Levels of a power-law potential in two dimensions, bounded by its classical partition function

In the continuum in two dimensions, H = −∇² + V(r) (ħ = 1, mass ½), with V(r) = r^(1/8). Bound the lowest level E for |m| = 0, 1, 2, 3, 4, 5 and 7, from integrals of the Boltzmann factor e^(−tV). Errors, in brackets, are relative to the kinetic energy.

Bounds are rounded outwards (lower ones down, upper ones up). Errors come from the printed numbers, unless stated otherwise.

Dividing out r^|m| makes each of these levels a ground state in D = 2 + 2|m| dimensions. There the classical partition function is Z = cJ/t^(D/2), with J = ∫r^(D−1) e^(−tV) dr and c = 2^(1−D)/Γ(D/2). Golden–Thompson gives e^(−tE) ≤ Z for every t (Symanzik's bound). One can instead bound the kinetic energy by the density's entropy (log-Sobolev), and then use Gibbs' variational principle. That raises the bound to E ≥ (D ln(e/2) − ln Z)/t, which is exact for an oscillator. For comparison, Hardy's inequality gives E ≥ min[V + 0.25(D − 2)²/r²]. From above, ψ = e^(−tV/2) has the energy ⟨V⟩ + 0.25t²⟨V′²⟩, where V′ = 0.125/r^(7/8). Integrals are enclosed in interval arithmetic, and errors are measured from the middle of a validated node count's interval.

For m = 0, D = 2, c = 1/2, J = 8Γ(16)/t¹⁶ and 1.20877 < E < 1.20878, with a kinetic energy near 0.0711.
- Symanzik, at t = 15: J ≈ 1.593×10⁻⁶ and ln Z ≈ −16.751, so E ≥ 1.1167 (130%).
- Log-Sobolev, at t = 15: J ≈ 1.59268×10⁻⁶, so tE is at least about 0.61371 + 16.75129, and E ≥ 1.1576 (72%). Numerically, Gibbs' step causes 93% of the unrounded error.
- No bound was found from the trial state here.

The log-Sobolev bound in the other sectors:
|m| | c | t | J | ln Z | lower
1 | 1/8 | 26 | 3.45911×10⁻¹¹ | −32.68306 | 1.3042 (39%)
2 | 1/64 | 37 | 1.10173×10⁻¹⁵ | −49.43353 | 1.3858 (27%)
3 | 1/768 | 47 | 1.53484×10⁻¹⁹ | −65.36507 | 1.4429 (20%)
4 | 1/12288 | 57 | 2.42515×10⁻²³ | −81.70520 | 1.4872 (16%)
5 | 1/245760 | 67 | 4.11158×10⁻²⁷ | −98.39626 | 1.5235 (14%)
7 | 1/165150720 | 86 | 5.83765×10⁻³⁴ | −131.08071 | 1.5812 (10%)

The other two lower bounds, the trial state's upper bound, and the true level with its uncertified kinetic energy:
|m| | Hardy | Symanzik | trial state | E between | ⟨T⟩
1 | 1.2507 (107%) | 1.2580 (98%) | 1.711 (479%) | 1.33470 and 1.33471 | 0.0785
2 | 1.3569 (62%) | 1.3366 (86%) | 1.644 (285%) | 1.40784 and 1.40785 | 0.0828
3 | 1.4232 (43%) | 1.3918 (80%) | 1.637 (206%) | 1.46035 and 1.46036 | 0.0859
4 | 1.4722 (33%) | 1.4345 (76%) | 1.642 (159%) | 1.50167 and 1.50168 | 0.0883
5 | 1.5114 (27%) | 1.4695 (74%) | 1.653 (130%) | 1.53591 and 1.53592 | 0.0903
7 | 1.5724 (20%) | 1.5252 (70%) | 1.6796 (95%) | 1.59094 and 1.59095 | 0.0936

Hardy beats Symanzik for |m| = 2, 3, 4, 5 and 7, but never beats log-Sobolev here.